Driven two-photon Jaynes–Cummings model with a Stark term: lowest level of a sector

A doublet (σz = ±1, σ₊ = σ₋† = |↑⟩⟨↓|) couples to an untruncated oscillator a. In units of a's quantum,
H = a†a + σz + 0.1σz a†a + 0.25(a²σ₊ + a†²σ₋) + 0.25(σ₊ + σ₋).
Enclose the lowest energy E among the states that H connects to |0,↓⟩ (no quanta).

Bounds are rounded outwards (lower ones down, upper ones up). Gaps, misses and percentage errors come from the printed numbers.

a²σ₊ annihilates |0,↓⟩, and σ₊ and a†²σ₋ alternately generate |0,↓⟩, |0,↑⟩, |2,↓⟩, |2,↑⟩, |4,↓⟩, …. In this chain d(n) = ⟨n|H|n⟩ and β(n) = ⟨n−1|H|n⟩², counting sites from 0.
|2j,↓⟩: d(2j) = 2j − 1 − 0.1(2j) = 1.8j − 1, β(2j) = 0.0625(2j)(2j−1).
|2j,↑⟩: d(2j+1) = 2j + 1 + 0.1(2j) = 2.2j + 1, β(2j+1) = 0.0625.
Thus d = −1, 1, 0.8, 3.2, 2.6, 5.4, 4.4, 7.6, … and β = 0, 0.0625, 0.125, 0.0625, 0.75, 0.0625, 1.875, 0.0625, ….

For any weight q > 0, a link can lower the energy by at most qψ(n)² + (β/q)ψ(n−1)², by a completed square. So H ≥ diag R, with R(n) = d(n) − q(n) − β(n+1)/q(n+1) and q(0) = 0. The weights q(2j) = 0.1(2j) and q(2j+1) = 1.25 give
R(2j) = 1.8j − 1 − 0.1(2j) − 0.05 = 1.6j − 1.05,
R(2j+1) = 2.2j + 1 − 1.25 − 0.625(2j+1) = 0.95j − 0.875.
So R = −1.05, −0.875, 0.55, 0.075, 2.15, … and E ≥ R(0) = −1.05.

Now keep sites 0 to 3 exact. For the tail, q(2j) = 0.625(2j) and q(2j+1) = 0.625 give
R(2j) = 1.8j − 1 − 0.625(2j) − 0.1 = 0.55j − 1.1,
R(2j+1) = 2.2j + 1 − 0.625 − 0.1(2j+1) = 2j + 0.275.
Beyond site 3, R(n) ≥ R(4) = 0 ≥ x = −1.032, so there the pivots of H − x, eliminated inwards by p(n) = d(n) − x − β(n+1)/p(n+1), are at least q(n). From q(4) = 2.5, rounding down:
p(3): 4.232 − 0.75/2.5 → 3.932
p(2): 1.832 − 0.0625/3.932 → 1.8161
p(1): 2.032 − 0.125/1.8161 → 1.9631
p(0): 0.032 − 0.0625/1.9631 → 0.0001
All are positive, so E ≥ −1.032. The state ψ = (50, −6, 1) has Σψ² = 2537 and Σdψ² = −2500 + 36 + 0.8 = −2463.2, and the links subtract 2(300√0.0625 + 6√0.125) ≥ 154.24, so ⟨H⟩ ≤ (−2463.2 − 154.24)/2537 ≤ −1.0317.

The coupling lowers the level by S = d(0) − E ≈ 0.0318. Each row is a separate certificate, whose pivots keep more digits than the worked ones.
last site kept | lower (pivots) | upper (chain cut there) | gap/S | time
1 | −1.0324 | −1.0307 | 0.053 | 3 ms
2 | −1.031893 | −1.031829 | 0.0020 | 3 ms
3 | −1.03183896 | −1.03183827 | 2.2e-5 | 3 ms
4 | −1.031838745 | −1.031838730 | 4.7e-7 | 4 ms

The bound −1.05 misses by 57% of S, of which 21% is ⟨R⟩ − R(0) and 79% the dropped squares. Uncertified, ⟨a†a⟩ ≈ 0.00121 and ⟨σz⟩ ≈ −0.968.

Second-order perturbation theory about site 0 gives −1 − 0.0625/2 ≈ −1.0312500, which is too high by 1.9% of S. Fourth order adds (0.0625/2²)(0.0625/2 − 0.125/1.8) ≈ −0.0005968, and the sum, −1.0318468, is too low by 0.025% of S.

With the couplings scaled by λ, new round weights, and the miss and S taken from each row's upper bound:
λ | bound from the least R | E | its miss/S
0.25 | −1.00313 | [−1.00196, −1.00195] | 61%
0.5 | −1.01250 | [−1.00785, −1.00784] | 59%
1.5 | −1.0938 | [−1.0733, −1.0732] | 28%
2 | −1.2000 | [−1.1341, −1.1340] | 49%
3 | −1.3750 | [−1.3238, −1.3237] | 16%